Raising a lower bound one Pauli string at a time: 4 electrons in 4 orbitals of vinylcyclopropane with its C1–H6 and C1–H7 bonds stretched to 1.95 Å, in a state of higher spin

Vinylcyclopropane (C₅H₈, SMILES C=CC1CC1, with its heavy atoms numbered from the left), with its C1–H6 and C1–H7 bonds stretched from 1.08 to 1.95 Å. We keep 4 electrons in 4 localized RHF/6-31G orbitals, and freeze the other 34. Filled in the mean field: 1 = σ(C1–H6), 2 = σ(H6–C1–H7). Empty: 3 = σ*(C1–H6), 4 = σ*(C1–H7).

Here we take a higher spin than the mean field has, and keep the same orbitals and geometry.

With 3 up and 1 down electron there are 16 determinants, which fit in 4 qubits. Qubits 1 and 2 say which orbital has no up electron, as 00, 10, 01 or 11 for orbitals 1 to 4, and qubits 3 and 4 say which holds the down electron. In Pauli strings, with rounded coefficients in millihartree and without its constant or any very small terms, H is defined as this sum:
−34 X1 + 35 Z1 + 7 X2 + 157 Z2 − 20 X3 − 41 Z3 − 3 X4 − 158 Z4 + 20 X1X2 + 43 X1Z2 + 5 Y1Y2 − 29 Z1X2 + 25 Z1Z2 + 26 X1X3 + 21 X1Z3 − 21 Z1X3 − 38 Z1Z3 − 7 X1X4 + 2 X1Z4 + 15 Z1X4 + 7 X2X3 + 15 X2Z3 − 2 Z2X3 − 37 X2X4 − 2 X2Z4 − 2 Z2X4 − 5 Z2Z4 − 13 X3X4 + 32 X3Z4 + 3 Y3Y4 − 16 Z3X4 − 34 Z3Z4 − 26 X1X2X3 − 7 X1X2Z3 + 15 X1Z2X3 + 27 X1Z2Z3 − 13 Y1Y2X3 − 20 Y1Y2Z3 + 6 Z1X2X3 − 28 Z1X2Z3 + 18 Z1Z2X3 + 16 Z1Z2Z3 + 10 X1X2X4 − 18 X1Z2X4 − 3 X1Z2Z4 + 25 Y1Y2X4 + 4 Z1X2X4 − 16 Z1Z2X4 − 26 X1X3X4 + 15 X1X3Z4 − 13 X1Y3Y4 − 6 X1Z3X4 − 18 X1Z3Z4 + 7 Z1X3X4 − 27 Z1X3Z4 + 20 Z1Y3Y4 − 28 Z1Z3X4 + 16 Z1Z3Z4 − 10 X2X3X4 + 18 X2X3Z4 − 25 X2Y3Y4 + 4 X2Z3X4 − 16 X2Z3Z4 + 3 Z2X3Z4 + 45 X1X2X3X4 − 9 X1X2X3Z4 + 5 X1X2Y3Y4 + 38 X1X2Z3X4 + 25 X1X2Z3Z4 − 9 X1Z2X3X4 + 34 X1Z2X3Z4 − 7 X1Z2Y3Y4 + 24 X1Z2Z3X4 − 18 X1Z2Z3Z4 + 5 Y1Y2X3X4 − 7 Y1Y2X3Z4 + 33 Y1Y2Y3Y4 − 7 Y1Y2Z3X4 + 9 Y1Y2Z3Z4 − 38 Z1X2X3X4 − 24 Z1X2X3Z4 + 7 Z1X2Y3Y4 − 69 Z1X2Z3X4 − 9 Z1X2Z3Z4 − 25 Z1Z2X3X4 + 18 Z1Z2X3Z4 − 9 Z1Z2Y3Y4 − 9 Z1Z2Z3X4 − 22 Z1Z2Z3Z4

E₀ is the lowest eigenvalue of this H. Its energy is linear in the moments, the expectation values of Pauli strings. As H is real, we can take the state to be real, so that strings with an odd number of Y's have moment zero. Minimizing ⟨H⟩ over all values of the moments that meet a chosen set of necessary conditions is a semidefinite program, and gives a lower bound (the moment or sum-of-squares hierarchy, or bootstrap).

The conditions that we impose are:
- Box bounds: every moment is within ±1.
- The square O†O has ⟨O†O⟩ ≥ 0 for every real combination O of the operators in a chosen basis, so that their moment matrix ⟨A†B⟩ is positive semidefinite. The basis can hold 1 and any string, times i if it has an odd number of Y's. Products follow from X² = Y² = Z² = 1, XY = iZ, YZ = iX and ZX = iY. A moment enters the program when it first appears in H or in a condition, so a larger basis can bring new unknowns. So we test a candidate on the known part of its matrix, leaving out the operators whose products with it are new moments.

This H is small enough to diagonalize, so we do that first. To make a trial state, we take the main kets of the exact lowest state, and optimize and round their amplitudes. This trial state, which we don't normalize, gives an upper bound. Its kets give the qubits in order, with Z = 1 on 0 and Z = −1 on 1.
ψ = 100|1100⟩ + 94|0100⟩ − 32|1110⟩ − 21|1000⟩ + 20|0110⟩ − 16|1001⟩ − 16|1011⟩ + 10|0001⟩ + 8|1101⟩ − 8|0011⟩ + 6|0101⟩ + 6|0111⟩ + 5|1111⟩ + 3|0000⟩ + 2|0010⟩
Its energy is U ≈ −519.848. By the gap we mean U minus the lower bound, and by a gain or loss a rise or fall of the lower bound. We also use E₀ to judge our progress and decide when to stop.

We start with these operators in the basis:
Basis: 1, X1, iY1, Z1, X2, iY2, Z2, X3, iY3, Z3, X4, iY4, Z4
The bound is then −1484.

At each step we look for single operators or small groups that would rule out the current minimizer, and shortlist them, mainly by cheap estimates that use ψ. We try each candidate by solving again, and keep the one that raises the bound most per operator. Those that we show or work through are picked afterwards: the winner, and a sample that favours large gains and violations. Choices are made before rounding, and ties or very near ties are broken arbitrarily. Gains, losses and computed bounds follow from the rounded gaps, so a very small gain or loss shows as zero. Moments, matrix entries, weights and other diagnostics are each rounded from unrounded values, so they can disagree in the last digits, or show as zero when small. Numbers are computed in floating point unless they are called proved. Proved bounds are rounded outwards, and the windows between them come from the printed numbers. By the minimizer we mean the optimal moments, taken near their analytic centre if they aren't unique.

The dual solution is a certificate: it writes ⟨H⟩ as the bound plus nonnegative terms, such as weighted squares. A term's slack is its value in ψ, so the slacks add up to the gap and show where the bound, or ψ, falls short. In a tight certificate, an operator's square can therefore have a large weight only if the operator nearly annihilates ψ. A certificate's split into squares isn't unique, so squares that we quote in different places can come from different splits.

Step 1. The gap is 964. We try 50 candidates, and show 10.
(a) The minimizer has ⟨Z1X2X3Z4⟩ = 1 (−0.06 in ψ; coefficient −24 in ⟨H⟩, counting every term with this moment), ⟨Z1X2X3⟩ = −1 (−0.02 in ψ; coefficient 6 in ⟨H⟩) and ⟨Z4⟩ = 0.98. For O = X4 + iY4 + Z1X2X3X4,
⟨O†O⟩ = 3 − 2⟨Z4⟩ + 2⟨Z1X2X3⟩ − 2⟨Z1X2X3Z4⟩ = 3.00 − 1.96 − 2.00 − 2.00 = −2.96, against 1.2 in ψ.
Adding Z1X2X3X4 would constrain ⟨Z1X2Z3X4⟩, ⟨Z1X2X3X4⟩, ⟨X1X2X3X4⟩, ⟨Z1Z2X3X4⟩ and 5 more, whose box-bound terms have slack 47 + 36 + 32 + 27 + 55 = 197. It gains 132.
(b) The minimizer has ⟨Z1Z3X4⟩ = 1 (−0.07 in ψ; coefficient −28 in ⟨H⟩), ⟨Z1Z2Z3X4⟩ = 1 (0.02 in ψ; coefficient −9 in ⟨H⟩) and ⟨Z2⟩ = −0.95. For O = X2 − iY2 − Z1X2Z3X4,
⟨O†O⟩ = 3 + 2⟨Z2⟩ − 2⟨Z1Z3X4⟩ − 2⟨Z1Z2Z3X4⟩ = 3.00 − 1.90 − 2.00 − 2.00 = −2.90, against 1.3 in ψ.
Adding Z1X2Z3X4 would constrain ⟨Z1X2Z3X4⟩, ⟨X1X2Z3X4⟩, ⟨Z1X2X3X4⟩, ⟨Z1Z3X4⟩ and 5 more, whose box-bound terms have slack 47 + 36 + 36 + 30 + 46 = 195. It gains 161.
Gains from other candidates: Z1Z3 → 79; X1Z2X3 → 108; Z1X2X3 → 108; Z2Z3Z4 → 77; X1X2X3Z4 → 151; iX1Y2Z3Z4 → 63; X1Z2Z3Z4 → 136; Z1Z2Z3X4 → 158.
We keep Z1X2Z3X4.

Step 2. The gap is 803. We try 50 candidates, and show 12.
(a) The minimizer has ⟨Z1Z2X3X4⟩ = 1 (−0.07 in ψ; coefficient −25 in ⟨H⟩), ⟨X1X3X4⟩ = 1 (0.10 in ψ; coefficient −26 in ⟨H⟩), ⟨Z1X3Z4⟩ = 1 (0.50 in ψ; coefficient −27 in ⟨H⟩) and ⟨Y1Y4⟩ = −0.03. For O = Z1X3X4 − 0.6 iY1 − 0.6 Z2 + 0.6 iY4,
⟨O†O⟩ = 2.08 − 1.2⟨X1X3X4⟩ − 1.2⟨Z1Z2X3X4⟩ − 1.2⟨Z1X3Z4⟩ − 0.72⟨Y1Y4⟩ = 2.08 − 1.20 − 1.20 − 1.20 + 0.02 = −1.50, against 1.5 in ψ.
Adding Z1X3X4 would constrain ⟨Z1Z2X3X4⟩, ⟨X1X3X4⟩, ⟨Z1X3Z4⟩ and ⟨Z1X3X4⟩, whose box-bound terms have slack 27 + 23 + 13 + 7 = 70. It gains 68.
(b) The minimizer has ⟨X1Z2X3Z4⟩ = −1 (0.10 in ψ; coefficient 34 in ⟨H⟩), ⟨X1X3Z4⟩ = −1 (−0.10 in ψ; coefficient 15 in ⟨H⟩) and ⟨Z2⟩ = −0.91. For O = X2 − iY2 + X1X2X3Z4,
⟨O†O⟩ = 3 + 2⟨Z2⟩ + 2⟨X1X3Z4⟩ + 2⟨X1Z2X3Z4⟩ = 3.00 − 1.82 − 2.00 − 2.00 = −2.82, against 1.2 in ψ.
Adding X1X2X3Z4 would bring in the new moment ⟨X1X2Z4⟩, and constrain ⟨X1Z2X3Z4⟩, ⟨X1X2X3X4⟩, ⟨X1X2X3⟩, ⟨Z1X2X3Z4⟩ and 4 more, whose box-bound terms have slack 37 + 32 + 27 + 25 + 63 = 184. It gains 155.
Gains from other candidates: X1X2 and Z3Z4 → 111; X1Z2 → 63; X1Z2, Z2X3Z4 and Z2Z3Z4 → 232; X1X2Z3 → 69; iY1Z2Z3 → 48; X1X3X4 → 77; X1Z2X3X4 → 136; X1Z2X3Z4 → 95; X1Z2Z3Z4 → 139; Z1X2Z3Z4 → 77.
We keep X1X2X3Z4. The new certificate has X1X2X3Z4 in the square of X1X2X3Z4 + 0.71 iY4 + 0.64 Z1X2Z3X4 − 0.54 iY2 + …, with weight 32, and its cross terms with X1X2X3Z4 supply all of the coefficient 45 of ⟨X1X2X3X4⟩ in ⟨H⟩.

Step 3. The gap is 648. We try 50 candidates, and show 10.
Terms with most slack, taking at most one from each block: the square of Z1X2Z3X4 + 0.99 X1X2X3Z4 + 0.52 X1 − 0.53 + … with weight 24 has 61; 33(1 + ⟨Y1Y2Y3Y4⟩) has 36; 18(1 − ⟨X1Z2Z3Z4⟩) has 34.
(a) The minimizer has ⟨X1Z2Z3X4⟩ = −1 (−0.15 in ψ; coefficient 24 in ⟨H⟩), ⟨X2Y3Y4⟩ = 1 (0.29 in ψ; coefficient −25 in ⟨H⟩) and ⟨Z1Z2X3Z4⟩ = −1 (−0.44 in ψ; coefficient 18 in ⟨H⟩). For O = iY2Y3Y4 − 0.6 Z2 − 0.6 X1X2X3Z4 − 0.6 Z1X2Z3X4,
⟨O†O⟩ = 2.08 − 1.2⟨X2Y3Y4⟩ + 1.2⟨X1Z2Z3X4⟩ + 1.2⟨Z1Z2X3Z4⟩ = 2.08 − 1.20 − 1.20 − 1.20 = −1.52, against 1.0 in ψ.
Adding iY2Y3Y4 would bring in 5 new moments, and constrain ⟨Y1Y2Y3Y4⟩, ⟨X1Z2Z3X4⟩, ⟨X2Y3Y4⟩ and ⟨Z1Z2X3Z4⟩, whose box-bound terms have slack 36 + 20 + 18 + 10 = 84. It gains 68.
(b) The minimizer has ⟨X1Z2Z3Z4⟩ = 1 (−0.91 in ψ; coefficient −18 in ⟨H⟩), ⟨Z4⟩ = 0.87 and ⟨X1Z2Z3⟩ = −1. For O = Z4 + X1Z2Z3Z4 − 1,
⟨O†O⟩ = 3 + 2⟨X1Z2Z3⟩ − 2⟨Z4⟩ − 2⟨X1Z2Z3Z4⟩ = 3.00 − 2.00 − 1.74 − 2.00 = −2.74, against 1.0 in ψ.
Adding X1Z2Z3Z4 would bring in the new moment ⟨Z2Z3Z4⟩, and constrain ⟨X1Z2Z3Z4⟩, ⟨Z1Z2Z3Z4⟩, ⟨X1Z2Z3X4⟩, ⟨X1Z2Z4⟩ and 2 more, whose box-bound terms have slack 34 + 22 + 20 + 5 + 2 = 83. It gains 103.
Gains from other candidates: X1X2, X1Z2Z3X4 and Z1Z2Z3X4 → 187; X1Z2Z3 → 108; Z1Z2Z3 → 67; X1Z2X4 → 93; Z1Z3Z4 → 64; X1X2X3X4 → 42; X1Z2Z3X4 → 88; Z1Z2X3X4 → 65.
We keep X1Z2Z3. To see why X1Z2Z3 and the constant go together, note that X1Z2Z3|0100⟩ = −|1100⟩. These kets have amplitudes 94 and 100 in ψ, so they cancel in X1Z2Z3 + 0.94. Its square averages to 0.068 in ψ, against 1.0 for X1Z2Z3 alone. The new certificate has X1Z2Z3 in the square of X1Z2Z3 + 0.52 iY4 + 0.4 Z3 − 0.26 Z4 + 0.39 + …, with weight 35, and its cross terms with X1Z2Z3 supply all of the coefficient −18 of ⟨X1Z2Z3Z4⟩ in ⟨H⟩.

Step 4. The gap is 540. We try 51 candidates, and show 8.
(a) The minimizer has ⟨X2X3X4⟩ = 1 (−0.16 in ψ; coefficient −10 in ⟨H⟩), ⟨Z1Z2X3X4⟩ = 1 (−0.07 in ψ; coefficient −25 in ⟨H⟩), ⟨Z1Z2Y3Y4⟩ = 1 (0.01 in ψ; coefficient −9 in ⟨H⟩), ⟨Z3Z4⟩ = 0.77 and ⟨X2Y3Y4⟩ = 1. For O = X1X2X3X4 + X1X2Y3Y4 − 0.8 X1 + 0.8 Y1Y2,
⟨O†O⟩ = 3.28 − 2⟨Z3Z4⟩ − 1.6⟨X2X3X4⟩ − 1.6⟨Z1Z2X3X4⟩ − 1.6⟨X2Y3Y4⟩ − 1.6⟨Z1Z2Y3Y4⟩ = 3.28 − 1.54 − 1.60 − 1.60 − 1.60 − 1.60 = −4.66, against 1.5 in ψ.
Adding Y1Y2, X1X2X3X4 and X1X2Y3Y4 would bring in the new moments ⟨Y1Y2Z4⟩, ⟨Y2X3Y4⟩ and ⟨Y2Y3X4⟩, and constrain ⟨Z1Z2X3X4⟩, ⟨Y1Y2Z3⟩, ⟨X1X3X4⟩, ⟨X2Y3Y4⟩ and 10 more, whose box-bound terms have slack 27 + 25 + 23 + 18 + 97 = 190. They gain 192, and separately they gain 62, 40 and 50.
(b) The minimizer has ⟨X1Z2Z4⟩ = 1 (−0.81 in ψ; coefficient −3 in ⟨H⟩), ⟨Z4⟩ = 0.78 and ⟨X1Z2⟩ = −0.73. For O = iY4 + X1Z2X4 + 0.9 X4,
⟨O†O⟩ = 2.81 − 2⟨X1Z2Z4⟩ − 1.8⟨Z4⟩ + 1.8⟨X1Z2⟩ = 2.81 − 2.00 − 1.40 − 1.31 = −1.90, against 1.3 in ψ.
Adding X1Z2X4 would bring in the new moment ⟨Y2X3Y4⟩, and constrain ⟨Y1Y2Z3⟩, ⟨X1Z2X4⟩, ⟨Z1Z2X4⟩, ⟨X1Z2X3X4⟩ and 2 more, whose box-bound terms have slack 25 + 21 + 17 + 10 + 15 = 88. It gains 83.
Gains from other candidates: Y1Y2, Y3Y4 and Z3Z4 → 202; Z3Z4 → 56; iY1Y2Y3 → 75; iY1Y2Y4 → 41; Z1Z3Z4 → 67; Y1Y2Z3X4 → 69.
We keep X1Z2X4. Note that X1Z2X4|0100⟩ = −X4|1100⟩. These kets have amplitudes 94 and 100 in ψ, so they cancel in X1Z2X4 + 0.94 X4. Its square averages to 0.33 in ψ, against 1.0 for X1Z2X4 alone. The new certificate has X1Z2X4 in the square of X1Z2X4 − 0.95 X1Z2Z3 − 0.84 Z1X2Z3X4 + 0.74 X4 + …, with weight 12, and its cross terms with X1Z2X4 supply all of the coefficient −20 of ⟨Y1Y2Z3⟩ in ⟨H⟩.

In tables, O combines the new operators, and perhaps some already in the basis, so that its square has a negative average at the minimizer.

Step 5. The gap is 457. We try 51 candidates, and show 7.
The off-diagonal moments that lower the minimizer's energy most, relative to ψ, are ⟨Y1Y2Y3Y4⟩ = −1 (0.08 in ψ; coefficient 33 in ⟨H⟩), ⟨Z1Z2X3X4⟩ = 1 (−0.07 in ψ; coefficient −25 in ⟨H⟩) and ⟨X1X3X4⟩ = 1 (0.10 in ψ; coefficient −26 in ⟨H⟩).
add | O | ⟨O†O⟩ | in ψ | gain
Y1Y2, Z1Z2, X1X2Y3Y4 | Y1Y2 − Z1Z2 − 0.9 X1X2X3Z4 − 0.8 X3 + 0.8 X1X2Y3Y4 | −7.2 | 2.0 | 146
iY1Y3Y4 | iY1Y3Y4 − 0.6 X1 − 0.6 Z1 + 0.6 iY2 | −1.5 | 2.4 | 48
Z1X3X4 | Z1X3X4 − 0.6 iY1 + 0.6 iY4 + 0.6 | −1.6 | 1.4 | 54
iY2Y3Y4 | iY2Y3Y4 + 0.7 iY1 − 0.7 Z2 | −0.82 | 1.7 | 56
X1X2Y3Y4 | X1X2Y3Y4 − 0.9 X2 + 0.9 iY2 | −2.4 | 1.2 | 43
iY1Y2X3Y4 | iY1Y2X3Y4 − 0.9 Z3 + 0.9 Z4 | −2.1 | 1.3 | 36
Z1Z2X3Z4 | Z1Z2X3Z4 + 0.6 Z1 − 0.6 iY4 + 0.6 Z4 | −1.5 | 1.5 | 64
We keep Z1Z2X3Z4.

Step 6. The gap is 393. We try 50 candidates, and show 9.
Terms with most slack: the square of Z1X2Z3X4 − 0.58 iY3 + 0.38 X1X2X3Z4 − 0.34 X1Z2X4 + … with weight 40 has 52; 33(1 + ⟨Y1Y2Y3Y4⟩) has 36; 26(1 − ⟨X1X3X4⟩) has 23.
(a) The minimizer has ⟨X1Y3Y4⟩ = 1 (−0.12 in ψ; coefficient −13 in ⟨H⟩), ⟨Z1Y3Y4⟩ = −1 (0.06 in ψ; coefficient 20 in ⟨H⟩), ⟨X2Y3Y4⟩ = 1 (0.29 in ψ; coefficient −25 in ⟨H⟩), ⟨X1X2⟩ = −0.22 and ⟨Z1X2⟩ = 0.04. For O = Y3Y4 − 0.6 X1 + 0.6 Z1 − 0.6 X2,
⟨O†O⟩ = 2.08 − 1.2⟨X1Y3Y4⟩ + 1.2⟨Z1Y3Y4⟩ − 1.2⟨X2Y3Y4⟩ + 0.72⟨X1X2⟩ − 0.72⟨Z1X2⟩ = 2.08 − 1.20 − 1.20 − 1.20 − 0.16 − 0.03 = −1.71, against 1.6 in ψ.
Adding Y3Y4 would bring in the new moment ⟨Z2Y3Y4⟩, and constrain ⟨Z1Y3Y4⟩, ⟨X2Y3Y4⟩ and ⟨X1Y3Y4⟩, whose box-bound terms have slack 21 + 18 + 15 = 54. It gains 58.
(b) The minimizer has ⟨Y1Y3⟩ = −0.51 (0.49 in ψ; coefficient 0 in ⟨H⟩), ⟨Z1X3Z4⟩ = 0.90 (0.50 in ψ; coefficient −27 in ⟨H⟩) and ⟨X1Z3Z4⟩ = 1. For O = Z1Z3Z4 − 0.9 iY1 − 0.8 iY3,
⟨O†O⟩ = 2.45 − 1.8⟨X1Z3Z4⟩ − 1.6⟨Z1X3Z4⟩ + 1.44⟨Y1Y3⟩ = 2.45 − 1.80 − 1.44 − 0.73 = −1.52, against 0.64 in ψ.
Adding Z1Z3Z4 would bring in the new moments ⟨Y1X2Y3⟩ and ⟨Y1Z2Z3Y4⟩, and constrain ⟨Z1Z3Z4⟩ and ⟨X1Z3Z4⟩, whose box-bound terms have slack 15 + 1 = 16. It gains 51.
Gains from other candidates: iX1X3Y4 → 34; iX2X3Y4 → 28; X2Y3Y4 → 41; iY2Y3Y4 → 49; X1X2Y3Y4 → 49; Y1Y2Z3X4 → 50; iZ1Y2Z3X4 → 50.
We keep Y3Y4. The new certificate has Y3Y4 in the square of X4 − 0.9 X2 + 0.89 Y3Y4 + 0.8 iY4 + …, with weight 16, and its cross terms with Y3Y4 supply all of the coefficient −25 of ⟨X2Y3Y4⟩ in ⟨H⟩.

Step 7. The gap is 335. We try 52 candidates, and show 12.
(a) The minimizer has ⟨Y1Y2X3⟩ = 1 (−0.07 in ψ; coefficient −13 in ⟨H⟩), ⟨Z1Z2X3Z4⟩ = −0.82 (−0.44 in ψ; coefficient 18 in ⟨H⟩) and ⟨X1X2Z4⟩ = −0.43. For O = Y1Y2 − 0.9 X3 − 0.8 X1X2X3Z4,
⟨O†O⟩ = 2.45 − 1.8⟨Y1Y2X3⟩ + 1.6⟨Z1Z2X3Z4⟩ + 1.44⟨X1X2Z4⟩ = 2.45 − 1.80 − 1.31 − 0.62 = −1.28, against 1.7 in ψ.
Adding Y1Y2 would bring in the new moment ⟨Y1Y2Z4⟩, and constrain ⟨Y1Y2Y3Y4⟩ and ⟨Y1Y2X3⟩, whose box-bound terms have slack 36 + 14 = 50. It gains 61.
(b) The minimizer has ⟨X2Z3Z4⟩ = 1 (−0.18 in ψ; coefficient −16 in ⟨H⟩), ⟨X2X3X4⟩ = 1 (−0.16 in ψ; coefficient −10 in ⟨H⟩) and ⟨Y3Y4⟩ = 0.02. For O = X2Z3Z4 + 0.7 Y3Y4 − 0.7,
⟨O†O⟩ = 1.98 − 1.4⟨X2X3X4⟩ − 1.4⟨X2Z3Z4⟩ − 0.98⟨Y3Y4⟩ = 1.98 − 1.40 − 1.40 − 0.02 = −0.84, against 2.6 in ψ.
Adding X2Z3Z4 would bring in the new moments ⟨Z1Y2Y3⟩, ⟨Z2Z3Z4⟩ and ⟨X1Y2Z3Y4⟩, and constrain ⟨X2Z3Z4⟩ and ⟨X2X3X4⟩, whose box-bound terms have slack 19 + 12 = 31. It gains 29.
Gains from other candidates: Y1Y2, X3X4 and Z3Z4 → 162; Z1X2, Z1Z3Z4 and X1Z2Y3Y4 → 147; Z1Z4 → 23; X1X3Z4 → 53; iY1Y3Y4 → 27; Z1Z3Z4 → 52; Y1Y2X3X4 → 39; iY1Y2X3Y4 → 35; Y1Y2Z3X4 → 56; iY1Z2Y3Y4 → 46.
We keep Y1Y2. The new certificate has Y1Y2 in the square of X2 − 0.97 X4 − 0.97 Y1Y2 − 0.84 iY2 + …, with weight 26.

Step 8. The gap is 273.8. We try 50 candidates, and show 8.
Terms with most slack: the square of Z1X2Z3X4 − 0.93 iY3 + 0.77 iY4 − 0.69 X2 + … with weight 20 has 43; 26(1 − ⟨X1X3X4⟩) has 23.
Off the diagonal, the energy is lowered most by ⟨Y1Y2Y3Y4⟩ = −0.65 (0.08 in ψ; coefficient 33 in ⟨H⟩), ⟨X1X3X4⟩ = 1 (0.10 in ψ; coefficient −26 in ⟨H⟩) and ⟨Z1X2X3X4⟩ = 0.62 (0.06 in ψ; coefficient −38 in ⟨H⟩).
add | O | ⟨O†O⟩ | in ψ | gain
Z1Z4 | Z1Z4 + 0.9 Z3 − 0.8 Z1 | −1.5 | 1.0 | 24.2
Z3Z4 | Z3Z4 + 0.8 Z1 − 0.6 X2 − 0.6 Z3 | −2.1 | 1.1 | 57.1
X1X3X4 | X1X3X4 − 0.9 Z2 − 1.2 | −1.8 | 1.2 | 47.6
X1X3Z4 | X1X3Z4 + 0.7 iY3 + 0.6 iY1 − 0.6 Y3Y4 | −1.6 | 0.55 | 54.0
Z1Z3Z4 | Z1Z3Z4 − 0.9 Z4 + 1.1 | −1.9 | 1.2 | 49.4
X2Z3Z4 | X2Z3Z4 + 0.7 Y3Y4 − 0.7 | −0.74 | 2.6 | 25.3
X1X2Y3Y4 | X1X2Y3Y4 + 0.9 Z1Z2X3Z4 + 0.9 | −2.1 | 2.6 | 35.8
Y1Y2Z3X4 | Y1Y2Z3X4 − 0.9 Z1Z2X3Z4 − 0.9 | −2.1 | 2.6 | 40.6
We keep Z3Z4. Note that Z3Z4|1100⟩ = Z3|1100⟩. So this ket of ψ is annihilated by Z3Z4 − Z3. Its square averages to 0.16 in ψ, against 1.0 for Z3Z4 alone. The new certificate has Z3Z4 in the square of Z3 + 0.71 X1X2X3Z4 + 0.71 iY4 + 0.6 X2 − 0.59 Z3Z4 + …, with weight 22, and its cross terms with Z3Z4 supply all of the coefficient −16 of ⟨X2Z3Z4⟩ in ⟨H⟩.

Step 9. The gap is 216.7. We try 50 candidates, and show 13.
(a) The minimizer has ⟨Y1Y2X3X4⟩ = −1 (−0.08 in ψ; coefficient 5 in ⟨H⟩), ⟨Y1Y2Y3Y4⟩ = −0.59 (0.08 in ψ; coefficient 33 in ⟨H⟩) and ⟨Z3Z4⟩ = 0.66. For O = Y1Y2 + X3X4 + 0.8 Y3Y4,
⟨O†O⟩ = 2.64 + 2⟨Y1Y2X3X4⟩ + 1.6⟨Y1Y2Y3Y4⟩ − 1.6⟨Z3Z4⟩ = 2.64 − 2.00 − 0.94 − 1.06 = −1.36, against 1.3 in ψ.
Adding X3X4 would bring in the new moment ⟨Z2X3X4⟩, and constrain ⟨X1X3X4⟩, ⟨X2X3X4⟩, ⟨Z1X3X4⟩ and ⟨Y1Y2X3X4⟩, whose box-bound terms have slack 23 + 12 + 7 + 5 = 47. It gains 43.9.
(b) The minimizer has ⟨X1X3X4⟩ = 1 (0.10 in ψ; coefficient −26 in ⟨H⟩), ⟨X2X3X4⟩ = 1 (−0.16 in ψ; coefficient −10 in ⟨H⟩), ⟨Z2⟩ = −0.91, ⟨X1X2⟩ = −0.11 and ⟨X1Z2X3X4⟩ = 0.27. For O = X1X2X3X4 − 0.9 X2 − 0.6 X1 + 0.6 iY2,
⟨O†O⟩ = 2.53 − 1.8⟨X1X3X4⟩ − 1.2⟨X2X3X4⟩ − 1.2⟨X1Z2X3X4⟩ + 1.08⟨X1X2⟩ + 1.08⟨Z2⟩ = 2.53 − 1.80 − 1.20 − 0.32 − 0.12 − 0.98 = −1.89, against 1.5 in ψ.
Adding X1X2X3X4 would bring in the new moment ⟨Y2Y3X4⟩, and constrain ⟨X1X3X4⟩, ⟨X2X3X4⟩ and ⟨X1X2Y3Y4⟩, whose box-bound terms have slack 23 + 12 + 6 = 41. It gains 39.9.
Gains from other candidates: X1X4 → 28.2; Z2X3 → 40.9; Z3X4 → 30.2; X1X3X4 → 40.1; X1X3Z4 → 40.7; iX1Y3X4 → 23.8; X1Z3X4 → 45.1; X1X2Y3Y4 → 32.9; iZ1X2X3Y4 → 22.0; iZ1X2Y3Z4 → 20.2; iZ1Y2X3X4 → 30.7.
We keep X1Z3X4. Note that X1Z3X4|0100⟩ = −iY4|1100⟩. These kets have amplitudes 94 and 100 in ψ, so they cancel in X1Z3X4 + 0.94 iY4. Its square averages to 0.10 in ψ, against 1.0 for X1Z3X4 alone. The new certificate has X1Z3X4 in the square of X2 − 0.8 iY3 − 0.78 iY2 + 0.71 X1Z3X4 + …, with weight 23, and its cross terms with X1Z3X4 supply all of the coefficient −26 of ⟨X1X3X4⟩ in ⟨H⟩.

Step 10. The gap is 171.6. We try 50 candidates, and show 11.
Terms with most slack: the square of iY3 − 0.72 Z1X2Z3X4 − 0.68 iY4 + 0.66 X2 + … with weight 21 has 32; 10(1 − ⟨X2X3X4⟩) has 12.
(a) The minimizer has ⟨X2X3X4⟩ = 1 (−0.16 in ψ; coefficient −10 in ⟨H⟩), ⟨Z3Z4⟩ = 0.58 and ⟨X2Y3Y4⟩ = 0.29. For O = X2X3X4 + 0.7 Z3Z4 − 1.1,
⟨O†O⟩ = 2.7 − 1.4⟨X2Y3Y4⟩ − 2.2⟨X2X3X4⟩ − 1.54⟨Z3Z4⟩ = 2.70 − 0.41 − 2.20 − 0.89 = −0.80, against 1.4 in ψ.
Adding X2X3X4 would bring in the new moments ⟨Z1Y2Y4⟩, ⟨Z2X3X4⟩ and ⟨X1Y2Y3X4⟩, and constrain ⟨X2X3X4⟩, whose box-bound term has slack 12. It gains 11.8.
(b) The minimizer has ⟨Z1X3X4⟩ = −1 (0.01 in ψ; coefficient 7 in ⟨H⟩), ⟨Z1X2Y3Y4⟩ = −1 (−0.12 in ψ; coefficient 7 in ⟨H⟩), ⟨Z1X2⟩ = 0.12, ⟨Z1Z3Z4⟩ = −0.01 and ⟨X2Z3Z4⟩ = −0.01. For O = Z1X2X3X4 − 0.6 Z1 + 0.6 X2 − 0.6 Z3Z4,
⟨O†O⟩ = 2.08 − 1.2⟨X2X3X4⟩ + 1.2⟨Z1X3X4⟩ + 1.2⟨Z1X2Y3Y4⟩ − 0.72⟨Z1X2⟩ + 0.72⟨Z1Z3Z4⟩ − 0.72⟨X2Z3Z4⟩ = 2.08 (diagonal) − 3.69 (cross terms) = −1.61, against 2.1 in ψ.
Adding Z1X2X3X4 would bring in the new moment ⟨Y1X2Y3⟩, and constrain ⟨X2X3X4⟩, ⟨Z1X3X4⟩, ⟨Z1X2Y3Y4⟩ and ⟨Z1X2X3⟩, whose box-bound terms have slack 12 + 7 + 6 + 6 = 31. It gains 38.0.
Gains from other candidates: Y1Y2X4 → 13.3; iY1Z3X4 → 20.4; X2X3Z4 → 17.4; X1X2Y3Y4 → 31.8; X1Z2Y3Y4 → 32.6; Y1Y2X3X4 → 26.8; Y1Y2Z3X4 → 36.4; iZ1Y2Y3Y4 → 14.1; Z1Z2Y3Y4 → 31.3.
We keep Z1X2X3X4. The new certificate has Z1X2X3X4 in the square of Z2 − 0.84 iY1 − 0.74 Z1X2X3X4 + 0.46 Z1 + 1.3 + …, with weight 15, and its cross terms with Z1X2X3X4 supply all of the coefficient −10 of ⟨X2X3X4⟩ in ⟨H⟩.

Step 11. The gap is 133.6. We try 51 candidates, and show 10.
Off the diagonal, the energy is lowered most by ⟨Y1Y2Y3Y4⟩ = −0.36 (0.08 in ψ; coefficient 33 in ⟨H⟩), ⟨X1Z2Z3Z4⟩ = −0.17 (−0.91 in ψ; coefficient −18 in ⟨H⟩), ⟨X1X2Z3Z4⟩ = −0.67 (−0.16 in ψ; coefficient 25 in ⟨H⟩) and ⟨X1Z2X3Z4⟩ = −0.27 (0.10 in ψ; coefficient 34 in ⟨H⟩).
add | O | ⟨O†O⟩ | in ψ | gain
Z3X4 | Z3X4 − 0.8 Y1Y2 + 0.8 X1X2X3Z4 | −1.5 | 2.3 | 22.8
iZ1Z2Y3 | iY4 − 0.9 iZ1Z2Y3 + 0.6 X4 − 0.5 Z1Z2X3Z4 | −1.1 | 0.63 | 15.6
iX1Z2Y4 | iX1Z2Y4 − 0.5 iY3 + 0.5 X1Z2X4 + 0.5 Z1X2X3X4 | −0.92 | 0.90 | 14.8
Y1Y2X4 | Y1Y2X4 − 0.8 Z3 + 0.7 X3 + 0.6 | −1.8 | 1.4 | 13.8
Z2X3Z4 | Z2X3Z4 − 0.8 X1Z3X4 + 0.7 X3 + 0.5 X1 | −1.0 | 0.82 | 16.7
iX1Y2Y3Y4 | iX1Y2Y3Y4 + 0.7 X2 + 0.7 Z2 | −0.82 | 2.1 | 10.7
Y1Y2X3Z4 | Y1Y2X3Z4 + 0.6 iY4 − 0.6 Y3Y4 − 0.6 | −1.7 | 2.2 | 21.2
Y1Y2Z3X4 | Y1Y2Z3X4 − 0.7 Z1Z2X3Z4 − 0.6 Y3Y4 − 0.7 | −2.3 | 2.3 | 36.7
iZ1Z2Y3X4 | Z4 + 0.8 iZ1Z2Y3X4 − 0.6 | −0.60 | 0.88 | 9.5
Z1Z2Y3Y4 | Z1Z2Y3Y4 − 0.8 Y1Y2 + 0.8 X1X2X3Z4 | −1.5 | 2.3 | 26.7
We keep Y1Y2Z3X4. Note that Y1Y2Z3X4|0100⟩ = −Z1X2Z3X4|1100⟩. These kets have amplitudes 94 and 100 in ψ, so they cancel in Y1Y2Z3X4 + 0.94 Z1X2Z3X4. Its square averages to 0.33 in ψ, against 1.0 for Y1Y2Z3X4 alone. The new certificate has Y1Y2Z3X4 in the square of X3 − 0.87 iY2 − 0.86 Y1Y2 + 0.72 Y1Y2Z3X4 − 0.58 + …, with weight 8.4, and its cross terms with Y1Y2Z3X4 supply all of the coefficient −7 of ⟨Y1Y2Z3X4⟩ in ⟨H⟩.

If a square averages to −v at the minimizer, forcing it up to zero should raise the bound by about kv²/2, where k is its stiffness. A new operator often gains more than that, since it allows other squares too. One extra solve gives the stiffness of every square: 1/k = gᵀ(∇²Φ)⁻¹g, where g is the gradient of that average with respect to the independent moments, and Φ = −μ Σ log det is the interior-point solver's barrier, summed over the blocks and scalar inequalities, at the central path's point with μ = gap/200. These estimates can be a poor guide, so we leave them out at steps where box bounds account for much of the gap.

Step 12. The gap is 96.9. We try 51 candidates, and show 10.
Terms with most slack: the square of X2 − 0.98 iY2 − 0.85 Y1Y2 − 0.63 Y3Y4 + … with weight 28 has 28; 7.0(1 − ⟨X1Z2Y3Y4⟩) has 6.
Off the diagonal, the energy is lowered most by ⟨Y1Y2Y3Y4⟩ = −0.45 (0.08 in ψ; coefficient 33 in ⟨H⟩), ⟨X1Z2X3Z4⟩ = −0.28 (0.10 in ψ; coefficient 34 in ⟨H⟩), ⟨X1Z2Z3Z4⟩ = −0.25 (−0.91 in ψ; coefficient −18 in ⟨H⟩) and ⟨X1X2Z3Z4⟩ = −0.60 (−0.16 in ψ; coefficient 25 in ⟨H⟩).
add | lowest eigenvector of the enlarged matrix | eigenvalue −v | eigenvector's square in ψ | k | kv²/2 | gain
X1Z2 | 0.7 X1Z2 − 0.6 Y3Y4 + 0.3 X1 + 0.1 Z4 + … | −0.45 | 0.35 | 90 | 9.1 | 5.5
X3Z4, X1Z2Z3X4 | 0.6 X3Z4 − 0.5 X1Z2Z3X4 + 0.3 iY3 + 0.2 Y1Y2Z3X4 + … | −0.88 | 0.13 | 72 | 28 | 28.7
iY3Z4 | 0.6 iY3Z4 − 0.4 X1Z2X4 − 0.3 Z1Z2X3Z4 − 0.3 iY3 + … | −0.79 | 0.18 | 56 | 17 | 17.5
X1Z2Z4 | 0.6 X1Z2Z4 + 0.4 X3 + 0.3 Z4 + 0.3 iY2 + … | −0.45 | 0.10 | 70 | 7.1 | 8.8
X1X3Z4 | 0.5 X1X3Z4 + 0.4 Z4 + 0.4 Z2 + 0.4 iY1 + … | −0.44 | 0.10 | 79 | 7.6 | 10.0
X1Y3Y4 | 0.6 Z2 − 0.6 X1Y3Y4 + 0.3 Y3Y4 − 0.2 X1X2X3Z4 + … | −0.59 | 0.17 | 88 | 15 | 10.6
Z2X3Z4 | 0.6 Z2X3Z4 − 0.4 X1Z3X4 + 0.4 X3 + 0.3 + … | −0.81 | 0.088 | 67 | 22 | 16.3
X1Z2Z3Z4 | 0.6 X1Z2Z3Z4 − 0.3 X1Z2Z3 + 0.3 iY2 + 0.2 X3 + … | −0.56 | 0.12 | 93 | 15 | 14.3
iY1Z2Y3Y4 | 0.6 Z1 − 0.6 iY1Z2Y3Y4 − 0.3 X2 + 0.2 Z1X2Z3X4 + … | −0.43 | 0.44 | 91 | 8.4 | 5.9
Z1X2X3Z4 | 0.6 Z1X2X3Z4 − 0.5 Y1Y2Z3X4 + 0.3 iY3 − 0.2 + … | −0.47 | 0.44 | 100 | 11 | 15.0
We keep iY3Z4.

Step 13. The gap is 79.4. We try 51 candidates, and show 7.
add | eigenvector | −v | in ψ | k | kv²/2 | gain
Z1Z2 | 0.6 Z1Z2 + 0.4 Z1 + 0.3 X3 − 0.3 Y1Y2 + … | −0.59 | 0.15 | 63 | 11 | 9.6
iZ2Y3 | 0.6 iZ2Y3 + 0.4 X1Z2Z3 + 0.4 iY3 + 0.3 iY3Z4 + … | −0.47 | 0.15 | 61 | 6.7 | 12.7
iX3Y4 | 0.5 iX3Y4 − 0.4 Y3Y4 − 0.4 Y1Y2 + 0.3 X1Z2Z3 + … | −0.24 | 0.20 | 210 | 6.0 | 6.9
Z1X2Z3 | 0.5 Z1X2Z3 + 0.3 Y1Y2 − 0.3 Z2 − 0.4 + … | −0.35 | 0.12 | 150 | 9.2 | 16.1
Z1X3X4 | 0.5 iY4 + 0.5 Z1X3X4 + 0.2 iY3 + 0.3 + … | −0.30 | 0.16 | 120 | 5.4 | 6.8
X1X2Z3X4 | 0.5 X1X2Z3X4 + 0.4 X1 − 0.3 Z1Z2X3Z4 + 0.3 Z2 + … | −0.45 | 0.23 | 120 | 12 | 14.9
Z1Z2Z3X4 | 0.5 Z1Z2Z3X4 + 0.4 Z1Z2X3Z4 − 0.4 Z3 − 0.3 Y1Y2Z3X4 + … | −0.38 | 0.22 | 150 | 11 | 12.9
We keep Z1X2Z3.

Steps 14 to 20, showing only what we keep:
step | gap | add | O | ⟨O†O⟩ | in ψ | gain
14 | 63.3 | X1Z2X3Z4 | Z1X2Z3X4 + 0.8 X1Z2X3Z4 + 0.7 Y1Y2Z3X4 + 0.5 Z1 − 0.3 iY3Z4 | −0.46 | 0.73 | 13.4
15 | 49.9 | X1Z2X3 | X1Z2X3Z4 − 0.8 X1Z2X3 − 0.6 iY3Z4 + 0.6 Z1X2Z3X4 + 0.5 iY3 + 0.4 Y1Y2Z3X4 | −0.44 | 0.20 | 12.7
16 | 37.2 | X3X4 | X3X4 + Y3Y4 − 0.9 X1 + 0.4 Y1Y2 + 0.4 Z1Z2X3Z4 + 0.8 | −0.38 | 0.53 | 10.4
17 | 26.84 | X1X2Z3X4 | (no short one found with round coefficients and a sizeable violation) | – | – | 7.09
18 | 19.75 | X3Z4 | X3Z4 − 0.7 Z1 + 0.7 X2 + 0.7 iY3Z4 − 0.6 iY2 | −0.32 | 0.14 | 5.18
19 | 14.57 | Z1Z2Z3X4 | (no short one found with round coefficients and a sizeable violation) | – | – | 4.74
20 | 9.83 | X1Z2 | (no short one found with round coefficients and a sizeable violation) | – | – | 3.94

With 20 operators added, the bound is −525.74 and the gap is 5.89. We stop here to keep the program small.

Putting every allowed operator into the basis would leave a gap of 0.079.

The sum-of-squares certificate for the conditions that we chose, rounded to rational numbers and verified in exact arithmetic, proves E₀ ≥ −525.74. These are some of its main squares:
weight | operator | slack
37 | X4 + 0.75 iY4 − 0.5 X2 + 0.43 iY2 + … | 0.8
32 | Z2 − 0.64 iY1 + 0.51 Z1 + 1.13 + … | 1.5
29 | iY3 − 0.51 iY3Z4 − 0.39 Z1X2Z3X4 + 0.64 + … | 0.4
24 | X2 − 0.96 iY2 − 0.4 Z1X2Z3X4 − 0.39 Z1 + … | 1.2
20 | Z3 + 0.67 X1 + 0.62 X3Z4 − 0.62 Z3Z4 + … | 0.9
8.5 | X3 − 0.63 Z1 + 0.57 X1 − 0.62 + … | 0.5

With the trial state, we have proved −525.74 ≤ E₀ ≤ −519.84, a window of 5.90. Our earlier diagonalization gave E₀ ≈ −519.93, so the lower bound is off by 5.81 and the upper by 0.09.